Density-matrix bounds for NCO as the C–N bond stretches, (9e, 8o)

The model geometry is linear, with these bond lengths in Å: C–N 1.23; C–O 1.17. From there C–N is set to r = 1, 1.23, 1.5, 1.8, 2.1, 2.5 and 3.1 Å, the pieces moving rigidly. At each point H is the Coulomb Hamiltonian of 9 electrons in the 8 natural orbitals of a ²B₁ CASSCF/cc-pVDZ solution, with 6 inner orbitals (6 a₁) kept full. This finite model is defined by its integrals in double precision, and its lower bounds say nothing about the continuum.

Orbitals at 1.23 Å (C2v labels; main atomic weights):
1 (b₂): π(C–O); O 2p 66%, C 2p 29%
2 (a₁): σ(C–N); N 2p 58%, C 2s 20%
3 (b₂): mixed π; N 2p 65%, O 2p 19%
4 (b₁): π(C–O); O 2p 50%, C 2p 40%
5 (b₁): mixed π; N 2p 63%, O 2p 30%
6 (b₂): π*(C–N, C–O); C 2p 55%, N 2p 31%
7 (b₁): π*(C–N, C–O); C 2p 54%, N 2p 26%
8 (a₁): σ*(C–N); C 2s 42%, N 2p 29%

E(r) is H's lowest doublet eigenvalue, in millihartree (mEh) from −167.119 hartree. The correlation energy will mean its depth below Φ, the high-spin determinant of these orbitals with most weight in that state. How do the lower bounds hold up along this path, and what do they prove about its shape?

Energy bounds are rounded outwards (lower ones down, upper ones up). The gaps and percentages that follow come from the printed numbers.

⟨H⟩ is linear in the one- and two-electron density matrices (the moments), so its minimum under conditions that every state obeys is a lower bound, here certified in interval arithmetic. The minimizing moments are called the optimum. With annihilators a, occupations n = a†a and their total N, ⟨B†B⟩ ≥ 0 for any linear combination B of monomials aa (D), a†a† (Q) or a†a (G). For aaa (T1) or a†aa (T2), the three-electron terms cancel in ⟨B†B + BB†⟩ ≥ 0. With S_z = S = 1/2, the sum rules are ⟨X(N↑ − 5)⟩ = ⟨X(N↓ − 4)⟩ = ⟨XS₊⟩ = 0 for X = 1 or a†a.

Full CI gives the trial state Ψ (²B₁), which is numerically exact, so the gaps below are the lower bounds' own slack.
r | natural occupations | weight of Φ | correlation energy | E ≤
1 Å | 1.99 1.99 1.97 1.95 1.01 0.04 0.04 0.01 | 0.94 | 112 | −8.644
1.23 Å | 1.98 1.98 1.95 1.93 1.01 0.07 0.06 0.02 | 0.91 | 140 | −139.424
1.5 Å | 1.97 1.95 1.94 1.93 1.00 0.10 0.07 0.05 | 0.89 | 150 | −92.363
1.8 Å | 1.96 1.94 1.92 1.92 1.00 0.11 0.08 0.07 | 0.87 | 146 | −20.33
2.1 Å | 1.96 1.95 1.94 1.88 1.00 0.13 0.08 0.06 | 0.87 | 110 | 17.58
2.5 Å | 1.99 1.95 1.95 1.45 1.00 0.55 0.06 0.06 | 0.68 | 112 | 16.986
3.1 Å | 1.99 1.95 1.95 1.10 1.00 0.90 0.06 0.06 | 0.52 | 121 | 10.531
At 3.1 Å, Φ is a poor reference. It may lie well above the Hartree–Fock determinant, which would make the relative gaps there look smaller.

Lower bounds, with each gap as a share of the correlation energy:
r | DQ | DQG | DQG+T1 | DQG+T1+T2
1 Å | −515 (452%) | −25.35 (15%) | −16.12 (6.7%) | −9.185 (0.48%)
1.23 Å | −874 (525%) | −163.9 (17%) | −151.17 (8.4%) | −140.322 (0.64%)
1.5 Å | −1144 (701%) | −123.5 (21%) | −106.64 (9.5%) | −94.166 (1.2%)
1.8 Å | −1454 (982%) | −57.1 (25%) | −36.91 (11%) | −23.37 (2.1%)
2.1 Å | −1773 (1628%) | −13.1 (28%) | 2.73 (14%) | 15.35 (2.0%)
2.5 Å | −1868 (1683%) | 6.12 (9.7%) | 12.10 (4.4%) | 16.027 (0.86%)
3.1 Å | −2046 (1700%) | 3.22 (6.0%) | 7.36 (2.6%) | 9.753 (0.64%)
mean seconds | 0.5 | 0.8 | 1.5 | 11

Next is the DQG optimum, uncertified. An eigenvalue is the least value of a condition's mean square over B with coefficients of norm 1 (– if above −10⁻⁵). At every point another doublet is so close that the optimum may resemble a mixture of states.
r | DQG gap | largest difference from Ψ's occupations | T1 eigenvalue | T2 eigenvalue | gap closed by T1
1 Å | 16.706 | 0.41 | −0.014 | −0.016 | 55%
1.23 Å | 24.476 | 0.37 | −0.018 | −0.020 | 52%
1.5 Å | 31.137 | 0.35 | −0.021 | −0.030 | 54%
1.8 Å | 36.77 | 0.30 | −0.027 | −0.037 | 55%
2.1 Å | 30.68 | 0.22 | −0.028 | −0.045 | 52%
2.5 Å | 10.866 | 0.024 | −0.014 | −0.020 | 55%
3.1 Å | 7.311 | 0.024 | −0.013 | −0.023 | 57%

At 1.23 Å, Ψ has the leading weights |22221000⟩ 0.908, |22211010⟩ 0.018, |22021200⟩ 0.011 (digits are occupations of that point's natural orbitals, in order). The DQG optimum violates T1, for example on orbitals 4 [π(C–O)], 5 [mixed π] and 7 [π*(C–N, C–O)]. For B = a₇↓a₅↓a₄↓ (braces are anticommutators), {B†, B} = n₄↓n₅↓n₇↓ + (1−n₄↓)(1−n₅↓)(1−n₇↓) = 1 − n₄↓ − n₅↓ − n₇↓ + n₄↓n₅↓ + n₄↓n₇↓ + n₅↓n₇↓ has the mean 0.001 in Ψ, but −0.018 in that optimum. Alone, this inequality gives E ≥ −162.4, closing 6.1% of the gap.

That optimum also violates T2, for example on orbitals 3 [mixed π] and 6, 7 [π*(C–N, C–O)]. For B = a†₇↓a₆↓a₃↓, {B†, B} = n₃↓n₆↓(1−n₇↓) + (1−n₃↓)(1−n₆↓)n₇↓ = n₇↓ + n₃↓n₆↓ − n₃↓n₇↓ − n₆↓n₇↓ has the mean 0.008 in Ψ, but −0.007 in that optimum. Alone, this inequality gains next to nothing.

At 1.8 Å, where the DQG gap is largest in mEh, Ψ has the leading weights |22221000⟩ 0.870, |22111110⟩ 0.030, |11221101⟩ 0.017. The DQG optimum violates T1, for example on orbitals 1 [π(C–O)], 3 [mixed π] and 6 [π*(C–N, C–O)]. For B = a₆↓a₃↓a₁↓, {B†, B} = n₁↓n₃↓n₆↓ + (1−n₁↓)(1−n₃↓)(1−n₆↓) = 1 − n₁↓ − n₃↓ − n₆↓ + n₁↓n₃↓ + n₁↓n₆↓ + n₃↓n₆↓ has the mean 0.004 in Ψ, but −0.020 in that optimum. Alone, this inequality gives E ≥ −56.8, closing 0.8% of the gap.

That optimum also violates T2, for example on orbitals 5 [N 2pπ], 6 [π*(C–N, C–O)] and 8 [π*(C–O)]. For B = a†₆↑a₈↓a₅↓, {B†, B} = n₅↓(1−n₆↑)n₈↓ + (1−n₅↓)n₆↑(1−n₈↓) = n₆↑ − n₅↓n₆↑ + n₅↓n₈↓ − n₆↑n₈↓ has the mean 0.040 in Ψ, but −0.012 in that optimum. Alone, this inequality gains next to nothing.

At 3.1 Å, Ψ has the leading weights |22221000⟩ 0.518, |22201200⟩ 0.425, |21121011⟩ 0.012. The DQG optimum violates T2, for example on orbitals 2, 3 [π(C–O)] and 7, 8 [π*(C–O)]. Take B₁ = a†₇↓a₈↓a₃↑ and B₂ = a†₇↓a₇↑a₂↓.
rounded mean of | Ψ | DQG
{B₁†, B₁} = n₃↑(1−n₇↓)n₈↓ + (1−n₃↑)n₇↓(1−n₈↓) = n₇↓ − n₃↑n₇↓ + n₃↑n₈↓ − n₇↓n₈↓ | 0.031 | 0.029
{B₂†, B₂} = n₂↓n₇↑(1−n₇↓) + (1−n₂↓)(1−n₇↑)n₇↓ | 0.009 | 0.003
{B₁†, B₂} = [(1−n₇↓) + n₇↓]a†₃↑a†₈↓a₇↑a₂↓ = a†₃↑a†₈↓a₇↑a₂↓ | 0.014 | 0.017
In the last column the cross term's size exceeds the Cauchy–Schwarz limit √(0.029×0.003) = 0.009. For B = B₁ − 2B₂, ⟨B†B + BB†⟩ = 0.029 + 4×0.003 − 4×0.017 = −0.027, against 0.011 in Ψ. Alone, this 2×2 block, the better of two tried, gives E ≥ 3.31, closing 1.2% of the gap.

One point's lower bound and another's upper bound enclose E(3.1 Å) − E(1.23 Å), which the trial energies put at 149.955.
conditions | at least | at most | width over that
DQG | 3.22 − (−139.424) = 142.644 | 10.531 − (−163.9) = 174.431 | 21%
DQG+T1 | 7.36 − (−139.424) = 146.784 | 10.531 − (−151.17) = 161.701 | 9.9%
DQG+T1+T2 | 9.753 − (−139.424) = 149.177 | 10.531 − (−140.322) = 150.853 | 1.1%
DQG proves that 1.23 Å is the lowest of these points in this orbital space, whereas DQ cannot rule out 1 Å, 1.5 Å, 1.8 Å, 2.1 Å, 2.5 Å or 3.1 Å.